Moment hierarchy for the spin-1/2 XXZ model in a field on the J₁–J₂ body-centred cubic lattice, J = (1, 0.5), Δ = 0.5, h = 6

Spins 1/2 with Pauli matrices X, Y, Z sit on the infinite J₁–J₂ body-centred cubic lattice. Its 3D cell has one site (A), and A(1,0,0) is A shifted by (1,0,0) cells. Each cell's seven bonds form two symmetry classes:
class 1, J₁ = 1: A–A(1,0,0), A–A(0,1,0), A–A(0,0,1), A–A(1,1,1) (first neighbours, making a connected net)
class 2, J₂ = 0.5: A–A(1,1,0), A–A(1,0,1), A–A(0,1,1) (second neighbours, making separate nets)
H = Σ J (XᵢXⱼ + YᵢYⱼ + Δ ZᵢZⱼ) − h Σ Zᵢ counts each bond once, with Δ = 0.5 and h = 6. Bound the ground-state energy per site, e.

Bounds and proved ranges are rounded outwards (lower ends down, upper ends up), and a tiny safety margin can shift even round values. Gaps and percentages come from the printed numbers.

Let t₁, t₂ be the means of ⟨XX + YY⟩ over each class, z₁, z₂ those of ⟨ZZ⟩ over each class and m that of ⟨Z⟩ over the sites. Then e = 4t₁ + 1.5 t₂ + 2z₁ + 0.75 z₂ − 6m. Averaged over spin rotations about z, a bond has ⟨XX⟩ = ⟨YY⟩ = t/2. Squares give a first bound. Products are symmetrized, so that anticommuting strings cancel, and a string outside H is bounded by ±1.
Call A site 0 and A(1,0,0), A(−1,0,0), A(0,1,0), A(0,−1,0), A(0,0,1), A(0,0,−1), A(1,1,1), A(−1,−1,−1), A(1,1,0), A(−1,−1,0), A(1,0,1), A(−1,0,−1), A(0,1,1), A(0,−1,−1) sites 1 to 14, with T₁ = X₀X₁+X₀X₂+X₀X₃+X₀X₄+X₀X₅+X₀X₆+X₀X₇+X₀X₈+Y₀Y₁+Y₀Y₂+Y₀Y₃+Y₀Y₄+Y₀Y₅+Y₀Y₆+Y₀Y₇+Y₀Y₈, T₂ = X₀X₉+X₀X₁₀+X₀X₁₁+X₀X₁₂+X₀X₁₃+X₀X₁₄+Y₀Y₉+Y₀Y₁₀+Y₀Y₁₁+Y₀Y₁₂+Y₀Y₁₃+Y₀Y₁₄, T₃ = Z₀Z₁+Z₀Z₂+Z₀Z₃+Z₀Z₄+Z₀Z₅+Z₀Z₆+Z₀Z₇+Z₀Z₈, T₄ = Z₀Z₉+Z₀Z₁₀+Z₀Z₁₁+Z₀Z₁₂+Z₀Z₁₃+Z₀Z₁₄ and T₅ = Z₀. For V = −1.434 − 0.119 T₁ − 0.043 T₂ − 0.068 T₃ − 0.026 T₄ + T₅,
  0 ≤ V² = 2.056356 + 0.341292 T₁ + 0.123324 T₂ + 0.195024 T₃ + 0.074568 T₄ − 2.868 T₅ + 0.014161 T₁² + 0.010234 T₁T₂ + 0.016184 T₁T₃ + 0.006188 T₁T₄ − 0.238 T₁T₅ + 0.001849 T₂² + 0.005848 T₂T₃ + 0.002236 T₂T₄ − 0.086 T₂T₅ + 0.004624 T₃² + 0.003536 T₃T₄ − 0.136 T₃T₅ + 0.000676 T₄² − 0.052 T₄T₅ + T₅².
On average T₁ = 8t₁, T₂ = 6t₂, T₃ = 8z₁, T₄ = 6z₂, T₅ = m, T₁² ≤ 80 + 24t₂ − 16z₁, T₁T₂ ≤ 48 + 24t₁, T₁T₃ = −8t₁, T₁T₄ = 0, T₁T₅ = 0, T₂² ≤ 72 − 12z₂, T₂T₃ = 0, T₂T₄ = −6t₂, T₂T₅ = 0, T₃² ≤ 40 + 24z₂, T₃T₄ ≤ 24 + 24z₁, T₃T₅ = 8m, T₄² ≤ 36, T₄T₅ = 6m and T₅² = 1, so 2.84648 t₁ + 1.066392 t₂ + 1.41848 z₁ + 0.536196 z₂ − 4.268 m ≥ −5.107756.
Multiplying by 1.405 gives e ≥ −7.1764 + R, with the remainder R = 0.0007 t₁ + 0.00172 t₂ + 0.00704 z₁ − 0.00336 z₂ − 0.00346 m (rounded away from zero). Since t₁ ≥ −2, t₂ ≥ −2, z₁ ≥ −1, z₂ ≤ 1 and m ≤ 1, R ≥ −0.0187. So e ≥ −7.1951.

Any state bounds e from above. These repeat a unit along the given cell vectors, perhaps with commuting or disjoint gates on top, so that interval arithmetic can evaluate them on the infinite lattice.
optimized unit | repeated by | e ≤
two unentangled spins | (1,1,0) (1,0,1) (0,1,1) | −4.2142
two spins with 14 commuting gates exp(−iθSᶻSᶻ), one a bond, in local axes | (1,1,0) (1,0,1) (0,1,1) | −4.3985
one 16-site cluster | (2,2,0) (2,0,2) (0,2,2) | −4.3060
one 8-site cluster joined by two 4-site gates | (2,2,2) (1,0,−1) (0,2,0) | −4.3581

The matrix ⟨P†Q⟩ over any list of operators is positive semidefinite in every state. A ground state averaged over symmetries keeps its energy, so entries can be equated under translations and 48 point operations, and many vanish or coincide by spin symmetries and time reversal. Optimizing over the remaining entries, or moments, is a semidefinite program, whose dual certificate is verified in interval arithmetic. The list is centred on A, with 1 included, and reach is the sum of an operator's sites' distances from the centre, in bonds. For example, with A, A(1,0,0), A(1,1,0), A(−1,0,0) as sites 0 to 3, the matrix's real part includes
P \ Q | X₀ | X₁ | X₂ | iZ₀Y₂ | iZ₀Y₃
X₀ | 1 | (1/2)t₁ | (1/2)t₂ | (1/2)t₂ | (1/2)t₁
X₁ | (1/2)t₁ | 1 | (1/2)t₁ | 0 | 0
X₂ | (1/2)t₂ | (1/2)t₁ | 1 | −z₂ | 0
iZ₀Y₂ | (1/2)t₂ | 0 | −z₂ | 1 | ⟨Y₂Y₃⟩
iZ₀Y₃ | (1/2)t₁ | 0 | 0 | ⟨Y₂Y₃⟩ | 1

rung | operators added (how many) | moments | e ≥ | relative gap to −4.3985 | uncertified t₁, t₂, z₁, z₂, m | seconds
1 | X, Y, Z to reach 1 (45); H's own bond strings to reach 1 (42) | 27 | −4.8696 | 11% | −0.73, 0.38, −0.04, 0.31, 0.45 | <0.1
2 | X, Y, Z to reach 2 (195); H's own bond strings to reach 2 (150) | 213 | −4.8609 | 11% | −0.73, 0.38, −0.02, 0.29, 0.45 | 0.7
3 | other Pauli strings on bonds to reach 1 (84) | 251 | −4.6292 | 5.2% | −0.73, 0.57, 0.13, 0.26, 0.50 | 0.9
4 | X, Y, Z to reach 3 (525) | 437 | −4.6104 | 4.8% | −0.74, 0.58, 0.14, 0.26, 0.50 | 5

Starting from rung 3's −4.6292, each group of operators is either dropped or extended by one shell, and the extensions' gains were used to choose rung 4:
operators | e ≥ if dropped | next reach (how many) | moments | e ≥ if extended
X, Y, Z | −4.9883 | 3 (525) | 437 | −4.6104
H's own bond strings | −4.6471 | not run | – | –
other Pauli strings on bonds | −4.8609 | 2 (300) | 369 | −4.6105
Dropping X, Y, Z costs most, 0.3591 or 156% of that rung's gap.

Rung 4 raises the −7.1951 worked out above to −4.6104, with a separate certificate that isn't printed. So −4.6104 ≤ e ≤ −4.3985, which is 0.1843 to 0.3962 below the unentangled state's −4.2142. Minimizing and maximizing a mean under rung 3 and e ≤ −4.3985 bounds it too.
symmetry-averaged mean | rung 4, uncertified | best trial state | proved range
t₁ | −0.736 | −0.745 | −0.946 to −0.385
t₂ | 0.585 | 0.701 | −0.067 to 0.864
z₁ | 0.135 | 0.205 | not run
z₂ | 0.263 | 0.266 | not run
m | 0.502 | 0.514 | 0.304 to 0.685
XX on A–A(1,−1,0) (2 steps) | 0.379 | not run | 0.165 to 0.524
XX on A–A(2,1,0) (2 steps) | −0.319 | not run | −0.443 to −0.040
XX on A–A(2,−1,0) (3 steps) | −0.333 | not run | −0.548 to 0.005
XX on A–A(2,1,−1) (3 steps) | 0.286 | not run | not run

At other values of h, rung 3 and a state with commuting gates, its repeating unit and angles chosen afresh for each row, give these bounds, beside some of the rung's uncertified means:
h | e ≥ | e ≤ | relative gap | m | XX on A–A(1,−1,0)
0 | −3.1333 | −2.9071 | 7.8% | 0.00 | 0.45
2 | −3.2991 | −3.0674 | 7.6% | 0.17 | 0.44
4 | −3.7945 | −3.5570 | 6.7% | 0.33 | 0.42
8 | −5.7776 | −5.6223 | 2.8% | 0.64 | 0.31
10 | −7.2911 | −7.2662 | 0.34% | 0.88 | 0.11
14 | −11.2501 | −11.2499 | 0.0018% | 1.00 | 0.00